Bounds on the spin states of a linear bridge between formally t₂g³ and t₂g⁴ ions

The cluster has eight orbitals and 11 electrons, with model parameters in eV:
- ion A: orbitals xz, yz and xy at ε = −4.8, with yz raised by 0.3; U = 4, J = 0.8
- ligand L: orbitals x and y at ε = 0; no interaction
- ion B: orbitals xz, yz and xy at ε = −5.4, with yz raised by 0.3; U = 4, J = 0.8
Each atom has Σ εᵢnᵢ + U Σ nᵢ↑nᵢ↓, plus Kanamori's (U − 5J/2)nᵢnⱼ − 2J Sᵢ·Sⱼ + J(c†ᵢ↑c†ᵢ↓cⱼ↓cⱼ↑ + h.c.) for each pair of its orbitals. The hopping −t Σσ (c†ᵢσ cⱼσ + h.c.) has t = 0.6 for A(xz)–L(x), A(yz)–L(y), B(xz)–L(x) and B(yz)–L(y).

E(S) is this finite model's lowest energy with total spin S, measured from −17 eV, the rounded minimum without hopping. Which spin is lowest, and how much of the Hilbert space does a proof need?

Bounds are rounded outwards (lower ones down, upper ones up, after a tiny safety margin that can shift even round values). Unless stated otherwise, differences and percentages come from the printed numbers.

Write n(s) for an atom with n electrons and spin s. The atomic multiplets used below are
- A: 3(3/2) at −9.3; 3(1/2) at −6.9; 4(1) at −5.3 and −5; 5(1/2) at 0.6
- L: 0 for any filling
- B: 3(1/2) at −8.754 and −8.7; 4(1) at −7.7; 4(0) at −6.1; 5(1/2) at −2.7 and −2.4

Sort the states of spin S into classes by the multiplet on each atom. If a state's parts have lengths xₖ, then ⟨H⟩ ≥ Σ fₖxₖ² − 2Σ τₖₗxₖxₗ, where fₖ is class k's atomic energy and τₖₗ, for l < k, is the norm of the hopping between two classes. So this comparison matrix's lowest eigenvalue bounds E(S) from below. H also conserves the parity of the electron count in each of {A(xz), L(x), B(xz)}, {A(yz), L(y), B(yz)}, A(xy) and B(xy), so each parity sector can have its own matrix, and E(S) is at least the least of their bounds. Numerically a lowest state lies in (even, even, odd, even) for S = 1/2, 3/2 and 5/2. There the matrix has 92 classes for S = 1/2, 53 classes for S = 3/2 and nine classes for S = 5/2, of which the table lists the main ones.

class | A L B | f | τ to earlier rows, S = 1/2 | τ to earlier rows, S = 3/2 | τ to earlier rows, S = 5/2 | x² at the bound, S = 1/2 | true weight
1 | 3(3/2) 4(0) 4(1) | 0 | – | – | – | 0.913 | 0.931
2 | 3(3/2) 4(0) 4(0) | 1.6 | no such state | – | no such state | – | –
3 | 3(1/2) 4(0) 4(1) | 2.4 | – | – | no such state | 0.006 | <10⁻⁵
4 | 4(1) 4(0) 3(1/2) | 3 | – | – | no such state | 0.0008 | 0.0005
5 | 4(1) 4(0) 3(1/2) | 3.246 | – | – | no such state | 0.0008 | 0.0005
6 | 4(1) 3(1/2) 4(1) | 4 | 0.600 to 1, 0.600 to 3, 0.520 to 4 | 0.600 to 1, 0.600 to 3, 0.520 to 4 | 0.600 to 1 | 0.026 | 0.021
7 | 4(1) 3(1/2) 4(1) | 4.3 | 0.600 to 1, 0.600 to 3, 0.604 to 5 | 0.600 to 1, 0.600 to 3, 0.604 to 5 | 0.600 to 1 | 0.023 | 0.019
8 | 3(3/2) 3(1/2) 5(1/2) | 5 | 0.600 to 1 | 0.600 to 1, 0.600 to 2 | 0.600 to 1 | 0.013 | 0.014
9 | 3(3/2) 3(1/2) 5(1/2) | 5.3 | 0.600 to 1 | 0.600 to 1, 0.600 to 2 | 0.600 to 1 | 0.012 | 0.012
10 | 4(1) 2(0) 5(1/2) | 9 | 0.735 to 6, 0.693 to 8 | 0.735 to 6, 0.693 to 8 | no such state | 0.0005 | 0.0004
11 | 4(1) 2(1) 5(1/2) | −5.3 − 2.4 + 17 = 9.3 | 0.600 to 6, 0.346 to 9 | 0.600 to 6, 0.600 to 9 | 0.600 to 6, 0.600 to 9 | 0.0003 | 0.0001
12 | 4(1) 2(1) 5(1/2) | −5 − 2.7 + 17 = 9.3 | 0.600 to 7, 0.346 to 8 | 0.600 to 7, 0.600 to 8 | 0.600 to 7, 0.600 to 8 | 0.0003 | 0.0001
13 | 4(1) 2(0) 5(1/2) | 9.6 | 0.735 to 7, 0.693 to 9 | 0.735 to 7, 0.693 to 9 | no such state | 0.0004 | 0.0003
14 | 5(1/2) 2(1) 4(1) | 9.9 | 0.600 to 6, 0.600 to 7 | 0.600 to 6, 0.600 to 7 | 0.600 to 6, 0.600 to 7 | 0.0004 | 0.0003
the rest | … | … | … | … | … | 0.003 | 0.001

With their entries unrounded, the whole matrices' lowest eigenvalues are at least −0.3372, −0.3525 and −0.3028. Next, keep all states below a cut in f. Alone they give an upper bound. Keeping their coupling to the rest, whose own block is replaced by floors from its comparison matrix, gives a lower bound. For S = 1/2 the cuts keep 6, 25, 213, 603 and 918 of 1008 states. The last row is a verified diagonalization, and the others took 6.1 s in all.

method | E(1/2) | E(3/2) | E(5/2)
classes by charge alone | ≥ −0.5178 | ≥ −0.5090 | ≥ −0.3569
classes by multiplet | ≥ −0.5007 | ≥ −0.5409 | ≥ −0.3449
classes by multiplet and parity | ≥ −0.3372 | ≥ −0.3525 | ≥ −0.3028
cut at 1 eV | [−0.338, 0.001] | [−0.353, 0.001] | [−0.303, 0.001]
cut at 3 eV | [−0.338, 0.001] | [−0.353, 0.001] | [−0.303, 0.001]
cut at 6 eV | [−0.3296, −0.2989] | [−0.3209, −0.2972] | [−0.3028, −0.2945]
cut at 10 eV | [−0.3170, −0.3144] | [−0.3113, −0.3095] | [−0.3028, −0.3013]
cut at 16 eV | [−0.3164, −0.3162] | [−0.3113, −0.3112] | [−0.3028, −0.3027]
all states | [−0.31635, −0.31634] | [−0.31125, −0.31124] | [−0.30278, −0.30277]

For S = 1/2 the multiplet bound in the sector shown misses the last row's upper end by 0.02086 eV, or 6.6% of |E(1/2)|, which measures the gain from hopping. Making the true state's couplings between classes all negative accounts for 1% of the unrounded slack; that part is interference around loops of classes. Finer classes needn't help: for S = 3/2, splitting the charge classes by multiplet lowers the bound. The ground state is a doublet, and the quartet is 5.09 to 5.11 meV higher. Given its upper bound, the rows down to the cut at 10 eV already exclude the other spins shown. Comparing the bounds by multiplet and parity with each other would wrongly favour S = 3/2. Successive intervals from S = 1/2 are in the ratio 1 : 1.66, where a Heisenberg coupling gives 1 : 5/3 and pure double exchange gives equal ones.

With every hopping scaled, the bound by multiplet and parity and a numerical eigenvector give these brackets.

factor | E(1/2) | E(3/2) | E(5/2) | width/|E(1/2)|
0.25 | [−0.01969, −0.01961] | [−0.01975, −0.01959] | [−0.01956, −0.01955] | 0.41%
0.5 | [−0.0798, −0.0785] | [−0.0808, −0.0782] | [−0.07770, −0.07769] | 1.7%
1.5 | [−0.844, −0.718] | [−0.901, −0.694] | [−0.65509, −0.65508] | 18%
2 | [−1.750, −1.290] | [−1.791, −1.220] | [−1.11007, −1.11006] | 36%